Building Bazley's bound for ¹A₁′, ³E′ and ¹E′ in Be₃¹⁰⁺ (equilateral triangle, R = 1.25 bohr)

Two electrons move in the continuum around fixed nuclei: Be(1), Be(2) and Be(3) form an equilateral triangle of side R, where R = 1.25. In atomic units Ĥ = h₁ + h₂ + 1/r₁₂, with h = −∇²/2 − 4/r_Be(1) − 4/r_Be(2) − 4/r_Be(3). Energies omit the nuclear repulsion, 3·16/1.25 = 38.4. The point group is D3h, with Be(1) at (0.72, 0, 0), Be(2) at (−0.36, 0.63, 0) and Be(3) at (−0.36, −0.63, 0). In each of the sectors ¹A₁′ (totally symmetric), ³E′ (transforming like x) and ¹E′, the levels are E₀ ≤ E₁ ≤ …, with each multiplet counted once. Which configurations carry the lower bound on E₀?

Bounds are rounded outwards (lower ones down, upper ones up). Gaps and percentages come from the printed numbers.

The states of h below −3.41 are counted by the eigenvalues above 1 of its Birman–Schwinger kernel. Expanding that in 1950 Sturmians, with a bound on the rest, shows that eigenvalue number 29 is at most 0.973, so there are only 28: 6×a₁′ + 6×e′ + 3×a₂″ + 3×e″ + a₂′. Gaussian orbitals |i⟩ approximate those, and 3×a₁′ + a₂′ + 3×e′ + e″ more, marked °, allow for correlation. Bounds on their residuals prove h ≥ Σ eᵢ|i⟩⟨i| − 3.41(1 − P), where P projects on all 40. These are the main ones used below, with their radius about the centre of charge and their e:

orbital | √⟨r²⟩ | e
1a₁′ | 0.741 | −15.279
1e′ | 0.814 | −14.068
2a₁′ | 0.882 | −8.184
2e′ | 1.1 | −7.710
3a₁′ | 1.4 | −6.799
3e′ | 1.6 | −5.953
6a₁′ | 2.3 | −3.914
6e′ | 2.6 | −3.518
8e′° | 1.6 | −2.010
9a₁′° | 1.6 | −1.398
9e′° | 1.7 | −1.131

Without repulsion a configuration has its bare energy, the sum of its e. A state with an electron outside P is only known to lie above −15.279 − 3.41 = −18.689, a ceiling on every bound from these orbitals. Bazley's projection restores part of the repulsion: by Cauchy–Schwarz, 1/r₁₂ is at least the operator that is (Q r₁₂ Q)⁻¹ on a set Q of configurations and 0 elsewhere, so that replacement lowers every level. A bound is set either by an eigenvalue of the matrix inside Q or by something left outside. Q starts from the lowest configuration. Each later step adds the lowest one outside if that holds the bound down, and otherwise the one that gains most at that step. The first few give a certificate: with their bare energies D on a diagonal and a rounded matrix M ≥ Q r₁₂ Q, completing squares in D + M⁻¹ − x leaves as many negative ones as there are eigenvalues below x. That is done with the exact M⁻¹ and shown rounded, without terms under 0.0005, and rounding M and x can leave it a little below the table's row for the same configurations. The conclusions use each table's last row, and not these short certificates.

¹A₁′ has 9·10/2 (a₁′⊗a₁′) + 9·10/2 (e′⊗e′) + 3·4/2 (a₂″⊗a₂″) + 4·5/2 (e″⊗e″) + 2·3/2 (a₂′⊗a₂′) = 109 configurations. From above, 128 correlated Gaussians give −29.3165, which leaves 1.2415 to recover from bare (1a₁′)².

added to Q | its bare energy | bound set by | E₀ ≥ | recovered
(1a₁′)² | −15.279 − 15.279 = −30.558 | Q's matrix | −29.516 | 83.9%
(1e′)² | −14.068 − 14.068 = −28.136 | Q's matrix | −29.433 | 90.6%
1a₁′ 3a₁′ | −15.279 − 6.799 = −22.078 | Q's matrix | −29.419 | 91.7%
1a₁′ 2a₁′ | −15.279 − 8.184 = −23.463 | Q's matrix | −29.409 | 92.5%
1e′ 3e′ | −14.068 − 5.953 = −20.021 | Q's matrix | −29.405 | 92.9%
1a₁′ 9a₁′° | −15.279 − 1.398 = −16.677 | Q's matrix | −29.400 | 93.3%
1a₁′ 6a₁′ | −15.279 − 3.914 = −19.193 | Q's matrix | −29.395 | 93.7%
all 109 |  | Q's matrix | −29.360 | 96.5%

For the first three, with x = −29.422:

rows of M | rows of M⁻¹, to four decimals | diagonal of D + M⁻¹ − x
0.961  −0.335  −0.128 | 1.2351  0.5154  0.1114 | 0.0991
−0.335  0.805  −0.010 | 0.5154  1.4574  0.0549 | 2.7434
−0.128  −0.010  1.466 | 0.1114  0.0549  0.6922 | 8.0362

The quadratic form is about 8.036(v₃ + 0.014v₁ + 0.007v₂)² + 2.743(v₂ + 0.188v₁)² + 0.0010v₁². Outside Q nothing is below 1a₁′ 2a₁′ at −23.463, so E₀ ≥ −29.422, against the table's −29.419.

³E′ has 9·9 (a₁′⊗e′) + 9·8/2 (e′⊗e′) + 9·2 (e′⊗a₂′) + 3·4 (a₂″⊗e″) + 4·3/2 (e″⊗e″) = 153 configurations. From above, 128 correlated Gaussians give −28.4681, which leaves 0.8789 to recover from bare 1a₁′ 1e′.

added to Q | its bare energy | bound set by | E₀ ≥ | recovered
1a₁′ 1e′ | −15.279 − 14.068 = −29.347 | Q's matrix | −28.543 | 91.5%
1e′ 2a₁′ | −14.068 − 8.184 = −22.252 | Q's matrix | −28.523 | 93.8%
1e′ 2e′ | −14.068 − 7.710 = −21.778 | Q's matrix | −28.514 | 94.8%
1a₁′ 3e′ | −15.279 − 5.953 = −21.232 | Q's matrix | −28.510 | 95.2%
1a₁′ 9e′° | −15.279 − 1.131 = −16.410 | Q's matrix | −28.508 | 95.5%
1a₁′ 6e′ | −15.279 − 3.518 = −18.797 | Q's matrix | −28.506 | 95.7%
1e′ 8e′° | −14.068 − 2.010 = −16.078 | Q's matrix | −28.504 | 95.9%
all 153 |  | Q's matrix | −28.487 | 97.8%

For the first three, with x = −28.515:

rows of M | rows of M⁻¹, to four decimals | diagonal of D + M⁻¹ − x
1.244  −0.202  −0.131 | 0.8370  0.1466  0.0883 | 0.0050
−0.202  1.157  −0.006 | 0.1466  0.8900  0.0196 | 7.1530
−0.131  −0.006  1.252 | 0.0883  0.0196  0.8081 | 7.5451

The quadratic form is about 7.545(v₃ + 0.012v₁ + 0.003v₂)² + 7.153(v₂ + 0.020v₁)² + 0.0009v₁². Outside Q nothing is below 1a₁′ 2e′ at −22.989, so E₀ ≥ −28.515, against the table's −28.514.

¹E′ has 9·9 (a₁′⊗e′) + 9·10/2 (e′⊗e′) + 9·2 (e′⊗a₂′) + 3·4 (a₂″⊗e″) + 4·5/2 (e″⊗e″) = 166 configurations. From above, 128 correlated Gaussians give −27.9257, which leaves 1.4213 to recover from bare 1a₁′ 1e′.

added to Q | its bare energy | bound set by | E₀ ≥ | recovered
1a₁′ 1e′ | −15.279 − 14.068 = −29.347 | (1e′)² | −28.136 | 85.2%
(1e′)² | −14.068 − 14.068 = −28.136 | Q's matrix | −28.062 | 90.4%
1a₁′ 3e′ | −15.279 − 5.953 = −21.232 | Q's matrix | −28.050 | 91.3%
1e′ 3a₁′ | −14.068 − 6.799 = −20.867 | Q's matrix | −28.040 | 92.0%
1e′ 2e′ | −14.068 − 7.710 = −21.778 | Q's matrix | −28.033 | 92.5%
1a₁′ 9e′° | −15.279 − 1.131 = −16.410 | Q's matrix | −28.027 | 92.9%
1a₁′ 6e′ | −15.279 − 3.518 = −18.797 | Q's matrix | −28.020 | 93.4%
all 166 |  | Q's matrix | −27.976 | 96.5%

For the first three, with x = −28.052:

rows of M | rows of M⁻¹, to four decimals | diagonal of D + M⁻¹ − x
0.770  −0.338  −0.126 | 1.5316  0.4904  0.1080 | 0.2366
−0.338  1.048  0.035 | 0.4904  1.1119  0.0140 | 1.0279
−0.126  0.035  1.628 | 0.1080  0.0140  0.6223 | 7.4423

The quadratic form is about 7.442(v₃ + 0.015v₁ + 0.002v₂)² + 1.028(v₂ + 0.477v₁)² + 0.0013v₁². Outside Q nothing is below 1a₁′ 2e′ at −22.989, so E₀ ≥ −28.052, against the table's −28.050.

Taking out of the full Q every configuration with an orbital of one symmetry lowers the bounds by:

orbitals | ¹A₁′ | ³E′ | ¹E′
a₁′ | 1.198 (to bare (1a₁′)²) | 0.860 (to bare 1a₁′ 1e′) | 1.371 (to bare 1a₁′ 1e′)
e′ | 0.102 | 0.860 (to bare 1a₁′ 1e′) | 1.371 (to bare 1a₁′ 1e′)
a₂″ | 0.005 | 0.001 | 0.005
e″ | 0.002 | 0.001 | 0.005
a₂′ | 0.001 | 0.001 | 0.003

The full bounds took 21 s. In the vector that attains each (uncertified), the slack comes from the projected repulsion and from replacing h by e. Those two parts reach from the unrounded bound up to that vector's own true energy, and so need not add up to the gap to the Gaussians' upper bound. That gap is also given relative to the ionization energy (the ion's ground energy, from a separate trial function, less this level's upper bound: −15.273 + 29.316 = 14.043 for ¹A₁′, −15.273 + 28.468 = 13.195 for ³E′, −15.273 + 27.925 = 12.652 for ¹E′).

sector | leading weights | true − projected repulsion | ⟨h₁ + h₂⟩ − bare | gap
¹A₁′ | (1a₁′)² 0.958, (1e′)² 0.040, 1a₁′ 2a₁′ 0.00046 | 1.1238 − 1.0889 = 0.0349 | 0.0132 | 0.0435 (0.31%)
³E′ | 1a₁′ 1e′ 0.999, 1e′ 2a₁′ 0.00053, 1e′ 2e′ 0.00016 | 0.8573 − 0.8528 = 0.0045 | 0.0146 | 0.0189 (0.14%)
¹E′ | 1a₁′ 1e′ 0.764, (1e′)² 0.234, 1a₁′ 3e′ 0.00038 | 1.1174 − 1.0746 = 0.0428 | 0.0153 | 0.0503 (0.40%)